A waveguide of width 4 with two bulges

x | 0 | 3 | 4 | 8 | 12 | 14 | 15 | 18 | 20 | 21 | 23 | 25
ceiling | 4 | 0 | −1 | 2 | 4 | 7 | 8 | 6 | 5 | 6 | 5 | 5
floor | 0 | −2 | −4 | −3 | −2 | −1 | 0 | −2 | −1 | −1 | 0 | 1

Two hard walls run straight between these heights, and level beyond them. Bound the eigenvalues λₙ of −∇² below the continuum.

Bounds are rounded outwards (lower ones down, upper ones up), and all levels with the potential V are rounded down. Gaps and percentages come from the printed numbers.

The continuum's edge is π²/16 = 0.6168503. A cross-section of width w costs at least V = π²/w², so the lowest level of −f″ + Vf is a lower bound. Trial states f(x) times the local transverse ground state instead see W = V + (π²(a² + ab + b²)/3 + (a − b)²/4)/w², where a and b are the floor's and ceiling's slopes. So every level of −f″ + Wf is an upper bound (Born–Huang).

x | w | a, b | Ww²
0 to 3 | 4 to 2 | −2/3, −4/3 | 55π²/27 + 1/9 = 20.22
3 to 4 | 2 to 3 | −2, −1 | 10π²/3 + 1/4 = 33.15
4 to 8 | 3 to 5 | 1/4, 3/4 | 61π²/48 + 1/16 = 12.61
8 to 12 | 5 to 6 | 1/4, 1/2 | 55π²/48 + 1/64 = 11.32
12 to 14 | 6 to 8 | 1/2, 3/2 | 25π²/12 + 1/4 = 20.81
14 to 15 | 8 | 1, 1 | 2π² = 19.74
15 to 18 | 8 | −2/3, −2/3 | 13π²/9 = 14.26
18 to 20 | 8 to 6 | 1/2, −1/2 | 13π²/12 + 1/4 = 10.94
20 to 21 | 6 to 7 | 0, 1 | 4π²/3 + 1/4 = 13.41
21 to 23 | 7 to 5 | 1/2, −1/2 | 13π²/12 + 1/4 = 10.94
23 to 25 | 5 to 4 | 1/2, 0 | 13π²/12 + 1/16 = 10.75

At the energy edge − κ², the solution that decays on the left starts with f′/f = κ. By Sturm, a level lies lower exactly if f has a node or ends with f′/f < −κ. In unit steps, integrate with each step's least V at κ = 0.65, and with its largest W at κ = 0.54. The integration carries unrounded values.

to x | w there | least V | f′/f | largest W | f′/f
1 | 10/3 | 0.617 | 0.650 | 1.819 | 1.143
2 | 8/3 | 0.888 | 0.795 | 2.843 | 1.565
3 | 2 | 1.388 | 1.054 | 5.054 | 2.165
4 | 3 | 1.097 | 0.965 | 8.287 | 2.819
5 | 7/2 | 0.806 | 0.817 | 1.401 | 1.165
6 | 4 | 0.617 | 0.692 | 1.029 | 0.891
7 | 9/2 | 0.487 | 0.588 | 0.788 | 0.729
8 | 5 | 0.395 | 0.500 | 0.622 | 0.601
9 | 21/4 | 0.358 | 0.445 | 0.453 | 0.459
10 | 11/2 | 0.326 | 0.400 | 0.411 | 0.375
11 | 23/4 | 0.299 | 0.361 | 0.374 | 0.309
12 | 6 | 0.274 | 0.325 | 0.343 | 0.250
13 | 7 | 0.201 | 0.251 | 0.578 | 0.393
14 | 8 | 0.154 | 0.167 | 0.425 | 0.354
15 | 8 | 0.154 | 0.108 | 0.308 | 0.249
16 | 8 | 0.154 | 0.061 | 0.223 | 0.113
17 | 8 | 0.154 | 0.019 | 0.223 | 0.006
18 | 8 | 0.154 | −0.021 | 0.223 | −0.099
19 | 7 | 0.154 | −0.063 | 0.223 | −0.228
20 | 6 | 0.201 | −0.060 | 0.304 | −0.324
21 | 7 | 0.201 | −0.056 | 0.372 | −0.407
22 | 6 | 0.201 | −0.052 | 0.304 | −0.726
23 | 5 | 0.274 | 0.027 | 0.438 | −2.057
24 | 9/2 | 0.395 | 0.210 | 0.531 | node
25 | 4 | 0.487 | 0.400 | 0.672 | –

The first ends above −0.65 with no node, so no level is below 0.1943. The second has a node, so λ₁ ≤ 0.3253. These and finer steps give these levels, where with V only the first is a bound:

step | levels with V | with W
1 | 0.2081, 0.3325, 0.4629, 0.5914 | 0.3200, 0.4856, 0.5808
1/4 | 0.2169, 0.3512, 0.4806, 0.61048 | 0.3036, 0.4561, 0.5561
1/32 | 0.2197, 0.3571, 0.4862, 0.61497 | 0.2991, 0.4481, 0.5495

Cutting off a lead 1.5 widths down with a Robin wall of coefficient κ leaves a tail that costs at least its threshold minus κ². So λₙ is at least the smaller of that and the cut region's n-th level, which finite elements bound by Lehmann–Goerisch. The same functions, with tails that decay at the rate κ, give upper bounds. Binding is the edge minus the upper bound.

n | κ | lower | upper | binding/edge | gap/binding
1 | 0.5933 | 0.264721 | 0.264723 | 57.1% | 0.00057%
2 | 0.4525 | 0.412001 | 0.412004 | 33.2% | 0.0015%
3 | 0.3246 | 0.511424 | 0.511425 | 17.1% | 0.00095%

Neumann cuts at x = 0 and 25 leave level 4 at or above 0.6434, so exactly three levels lie below the edge. Of the binding energies of the first three, in steps of 1/32, V gives 113%, 127% and 124%, and W gives 90%, 82% and 64%. The stepped V also has one spurious level.